Klein–Gordon levels of a kaon bound to a uniformly charged S nucleus, from both sides

In the continuum in three dimensions (ħ = c = 1, unit mass), (E − V)²ψ = (1 − ∇²)ψ with V = −0.117(3 − r²/96.04)/19.6 for r < 9.8 and −0.117/r beyond. This models a fixed nucleus with Z = 16, with rounded parameters and no other forces, and mc² is taken as 493.7 MeV. Bound the lowest positive E for ℓ = 0, ℓ = 1 and ℓ = 2. Errors are relative to the binding energy 1 − E.

Bounds are rounded outwards (lower ones down, upper ones up). Errors come from the printed numbers.

In each sector, and for any φ(r), completing a square gives 1 − ∇² ≥ M = 1 + φ′ + (2ℓ + 2)φ/r − φ². A solution needs (E − V)² ≥ M somewhere, and V ≤ 0, so E ≥ inf L with L = V + √M. From above, a trial energy E < 1 is at or above the level once ⟨(E − V)²⟩ ≥ 1 + ⟨p²⟩ in some state, so any reduced radial function u gives E ≤ ⟨V⟩ + √(1 + ⟨p²⟩ − ⟨V²⟩ + ⟨V⟩²). From a simple start, and with coefficients from convex optimization, each step adds the term that does best and can be rounded and proved in interval arithmetic, with near ties going to the shorter formula. A few of the others, picked by rank, are compared with it, using unrounded and uncertified optima. The tables give L at a few radii, the lower bound's error, and the time to round and prove it. Errors are measured from the middle of a validated node count's interval.

Take ℓ = 0. As V ≥ −0.117/r, N = ½ + √(0.25 − 0.013689) ≈ 0.986118 gives E ≥ N/√(N² + 0.013689) ≥ 0.99303 (38%).
1. With φ = 0.1, M = 0.2/r + 0.99 and L ≥ 0.9932, tightest at r ≈ 9.3.
2. Adding r/(400 + r²) removes 79% of the error. That gain would be 96% as large with r e^(−0.05r) and 29% with e^(−0.05r). The constant drops out. With φ = 3.57r/(400 + r²), M = 1 + 10.71/(400 + r²) − 19.8849r²/(400 + r²)² and L ≥ 0.99458, tightest at r ≈ 7.4 and 22.
A node count gives 0.99494316 < E < 0.99494317.
step | L(3) | L(8.4) | L(16) | L(26) | L(50) | error | time
1 | 1.01059 | 0.99336 | 0.99394 | 0.99435 | 0.99466 | 34% | 30 ms
2 | 0.99513 | 0.99466 | 0.99493 | 0.99467 | 0.99655 | 7.2% | 50 ms
u = r e^(−0.079r) has ⟨p²⟩ = 0.006241, ⟨V⟩ ≈ −0.008024 and ⟨V²⟩ ≈ 0.000082, so the root is about 1.003107 and E ≤ 0.99509 (2.9%). u = r e^(−0.0953√(r² + 64)) has ⟨p²⟩ ≈ 0.00668284, ⟨V⟩ ≈ −0.00838007 and ⟨V²⟩ ≈ 0.00008603, so the root is about 1.00332798 and E ≤ 0.9949480 (0.096%). The Schrödinger level, near 0.9949564 with its rest mass, is too high by about 0.26%.

Take ℓ = 1. As V ≥ −0.117/r, N = ½ + √(2.25 − 0.013689) ≈ 1.99543 gives E ≥ N/√(N² + 0.013689) ≥ 0.998285 (0.62%).
1. With φ = 0.05875, M = 0.235/r + 0.9965484375 and L ≥ 0.998272, tightest at r ≈ 9.8 and ∞.
2. Adding r e^(−0.5r) removes 58% of the error. That gain would be 95% as large with r/(4 + r²). With φ = 0.05852 − 0.05r e^(−0.5r), M = 0.23408/r + 0.9965754096 − 0.25e^(−0.5r) + 0.030852r e^(−0.5r) − 0.0025r²e^(−r) and L ≥ 0.9982858, tightest at r ≈ 25 and ∞.
3. Adding e^(−0.1r) removes 47% of the error. That gain would be 89% as large with r e^(−0.2r). With φ = 0.058445 − 0.053r e^(−0.5r) − 0.0033e^(−0.1r), M = 0.23378/r + 0.996584181975 − 0.0132e^(−0.1r)/r + 0.000715737e^(−0.1r) − 0.00001089e^(−0.2r) − 0.265e^(−0.5r) + 0.03269517r e^(−0.5r) − 0.0003498r e^(−0.6r) − 0.002809r²e^(−r) and L ≥ 0.9982904, tightest at r ≈ 21 and ∞.
A node count gives 0.998295593 < E < 0.998295594.
step | L(10) | L(24) | L(40) | L(62) | L(100) | error | time
1 | 0.998274 | 0.998290 | 0.998286 | 0.998282 | 0.998279 | 1.4% | 20 ms
2 | 0.998432 | 0.9982859 | 0.9982880 | 0.9982883 | 0.9982880 | 0.57% | 90 ms
3 | 0.9983170 | 0.9982916 | 0.9982921 | 0.9982908 | 0.9982909 | 0.30% | 0.2 s
u = r² e^(−0.058r) has ⟨p²⟩ = 0.003364, ⟨V⟩ ≈ −0.003382365 and ⟨V²⟩ ≈ 0.000014913, so the root is about 1.001678854 and E ≤ 0.99829649 (0.053%). u = r² e^(−0.0584√(r² + 16)) has ⟨p²⟩ ≈ 0.003353662, ⟨V⟩ ≈ −0.003377945 and ⟨V²⟩ ≈ 0.000014807, so the root is about 1.001673732 and E ≤ 0.99829579 (0.012%).

Take ℓ = 2. As V ≥ −0.117/r, N = ½ + √(6.25 − 0.013689) ≈ 2.99726 gives E ≥ N/√(N² + 0.013689) ≥ 0.999238978 (0.0017%).
1. With φ = 0.03921, M = 0.23526/r + 0.9984625759 and L ≥ 0.9992309, tightest at r = ∞.
2. Adding r/(25 + r²) removes 99% of the error. That gain would be 99.6% as large with 1/(5 + r). With φ = 0.039002 + 0.0032r/(25 + r²), M = 0.234012/r + 0.998478843996 + 0.0224/(25 + r²) − 0.0002496128r/(25 + r²) − 0.00641024r²/(25 + r²)² and L ≥ 0.999238943, tightest at r ≈ 79.
A node count gives 0.99923899095 < E < 0.99923899096.
step | L(30) | L(56) | L(85) | L(120) | L(200) | error | time
1 | 0.9992473 | 0.9992417 | 0.9992385 | 0.9992365 | 0.9992344 | 1.1% | 20 ms
2 | 0.999239383 | 0.999238973 | 0.999238944 | 0.999238965 | 0.999239013 | 0.0063% | 0.1 s
u = r³ e^(−0.039r) has ⟨p²⟩ = 0.001521, ⟨V⟩ ≈ −0.00152098794 and ⟨V²⟩ ≈ 0.00000277571, so the root is about 1.00075998006 and E ≤ 0.9992389922 (0.00016%).

Without the node counts, the best bounds above put the steps from one of these levels to the next between 1.65 and 1.84 MeV, and between 0.4656 and 0.4684 MeV.